Testing nine moments of two boson modes

The a are boson annihilation operators. Does any state have these means?
  (a) ⟨a₂†a₂⟩ = 1.58, ⟨a₂†a₁³⟩ = 0.4, ⟨a₁†²a₁²⟩ = 0.42, ⟨a₂†²a₂²⟩ = 1.48, ⟨a₂†a₁a₂²⟩ = 0.1, ⟨a₂†a₁²a₂⟩ = −0.1, ⟨a₂†²a₁a₂⟩ = −0.66, ⟨a₁†a₂†a₁²⟩ = 0.08, ⟨a₁†a₂†a₁a₂⟩ = 0.02
  (b) ⟨a₂†a₂⟩ = 1.2, ⟨a₂†a₁³⟩ = −0.3, ⟨a₁†²a₁²⟩ = 0.22, ⟨a₂†²a₂²⟩ = 1.28, ⟨a₂†a₁a₂²⟩ = 0.2, ⟨a₂†a₁²a₂⟩ = 0, ⟨a₂†²a₁a₂⟩ = 0.2, ⟨a₁†a₂†a₁²⟩ = 0.2, ⟨a₁†a₂†a₁a₂⟩ = 0.2
  (c) ⟨a₂†a₂⟩ = 0.36, ⟨a₂†a₁³⟩ = −0.5, ⟨a₁†²a₁²⟩ = 0.84, ⟨a₂†²a₂²⟩ = 0.36, ⟨a₂†a₁a₂²⟩ = 0, ⟨a₂†a₁²a₂⟩ = 0, ⟨a₂†²a₁a₂⟩ = 0.12, ⟨a₁†a₂†a₁²⟩ = −0.16, ⟨a₁†a₂†a₁a₂⟩ = 0.04
  (d) ⟨a₂†a₂⟩ = 0.7, ⟨a₂†a₁³⟩ = 0.1, ⟨a₁†²a₁²⟩ = 1.18, ⟨a₂†²a₂²⟩ = 0.32, ⟨a₂†a₁a₂²⟩ = −0.2, ⟨a₂†a₁²a₂⟩ = −0.3, ⟨a₂†²a₁a₂⟩ = 0.2, ⟨a₁†a₂†a₁²⟩ = 0.5, ⟨a₁†a₂†a₁a₂⟩ = 0.3

(a) For A = x₁·a₁†a₂ + x₂·a₁² + x₃·a₁a₂ + x₄·a₂†a₂ with real x, every state has ⟨A†A⟩ = xᵀMx ≥ 0. Here Mᵢⱼ is the real part of ⟨Oᵢ†Oⱼ⟩, for the operators O in A. The given means are real, so the adjoint of each operator has the same mean:
  M₁₁ = ⟨a₂†a₂⟩ + ⟨a₁†a₂†a₁a₂⟩; M₁₂ = ⟨a₂†a₁³⟩; M₁₃ = ⟨a₂†a₁²a₂⟩; M₁₄ = ⟨a₂†²a₁a₂⟩
  M₂₂ = ⟨a₁†²a₁²⟩; M₂₃ = ⟨a₁†a₂†a₁²⟩; M₂₄ = ⟨a₂†a₁²a₂⟩
  M₃₃ = ⟨a₁†a₂†a₁a₂⟩; M₃₄ = ⟨a₂†a₁a₂²⟩
  M₄₄ = ⟨a₂†a₂⟩ + ⟨a₂†²a₂²⟩
With the given numbers, M = [[1.6, 0.4, −0.1, −0.66], [0.4, 0.42, 0.08, −0.1], [−0.1, 0.08, 0.02, 0.1], [−0.66, −0.1, 0.1, 3.06]]. No principal 2 × 2 minor is negative. Completing squares,
  50xᵀMx = (−5x₁ + 4x₂ + x₃ + 5x₄)² + 5(8x₁ + x₂ − 5x₄)² + 3(64x₁ + x₄)² − 12553x₁².

The squared forms are independent, so a negative coefficient makes xᵀMx negative for some x, and no state has these means. For example, A = 5a₁a₂ − 2a₁² + a₁†a₂ demands ⟨a₂†a₂⟩ + 10⟨a₂†a₁²a₂⟩ − 4⟨a₂†a₁³⟩ + 26⟨a₁†a₂†a₁a₂⟩ − 20⟨a₁†a₂†a₁²⟩ + 4⟨a₁†²a₁²⟩ ≥ 0, but 1.58 + 10·(−0.1) − 4·0.4 + 26·0.02 − 20·0.08 + 4·0.42 = −0.42.

(b) With the given numbers, M = [[1.4, −0.3, 0, 0.2], [−0.3, 0.22, 0.2, 0], [0, 0.2, 0.2, 0.2], [0.2, 0, 0.2, 2.48]]. Completing squares,
  50xᵀMx = 10(x₂ + x₃ + x₄)² + (−15x₁ + x₂ − 10x₄)² + 14(−10x₁ + x₄)² − 1555x₁².

No state has these means: A = −3a₁a₂ + 3a₁² + a₁†a₂ demands ⟨a₂†a₂⟩ − 6⟨a₂†a₁²a₂⟩ + 6⟨a₂†a₁³⟩ + 10⟨a₁†a₂†a₁a₂⟩ − 18⟨a₁†a₂†a₁²⟩ + 9⟨a₁†²a₁²⟩ ≥ 0, but 1.2 + 6·(−0.3) + 10·0.2 − 18·0.2 + 9·0.22 = −0.22.

(c) With the given numbers, M = [[0.4, −0.5, 0, 0.12], [−0.5, 0.84, −0.16, 0], [0, −0.16, 0.04, 0], [0.12, 0, 0, 0.72]]. Completing squares,
  50xᵀMx = 2(−4x₂ + x₃)² + (5/2)(−5x₁ + 2x₂)² + (x₁ + 6x₄)² − (87/2)x₁².

No state has these means: A = a₁a₂ + a₁² + a₁†a₂ demands ⟨a₂†a₂⟩ + 2⟨a₂†a₁²a₂⟩ + 2⟨a₂†a₁³⟩ + 2⟨a₁†a₂†a₁a₂⟩ + 2⟨a₁†a₂†a₁²⟩ + ⟨a₁†²a₁²⟩ ≥ 0, but 0.36 + 2·(−0.5) + 2·0.04 + 2·(−0.16) + 0.84 = −0.04.

(d) With the given numbers, M = [[1, 0.1, −0.3, 0.2], [0.1, 1.18, 0.5, −0.3], [−0.3, 0.5, 0.3, −0.2], [0.2, −0.3, −0.2, 1.02]]. Completing squares,
  50xᵀMx = (5/3)(−3x₁ + 5x₂ + 3x₃ − 2x₄)² + (5/7)(7x₁ + 6x₂)² + (1/399)(5x₂ + 133x₄)² − (1123/133)x₂².

No state has these means: A = 2a₁a₂ − a₁² + a₁†a₂ demands ⟨a₂†a₂⟩ + 4⟨a₂†a₁²a₂⟩ − 2⟨a₂†a₁³⟩ + 5⟨a₁†a₂†a₁a₂⟩ − 4⟨a₁†a₂†a₁²⟩ + ⟨a₁†²a₁²⟩ ≥ 0, but 0.7 + 4·(−0.3) − 2·0.1 + 5·0.3 − 4·0.5 + 1.18 = −0.02.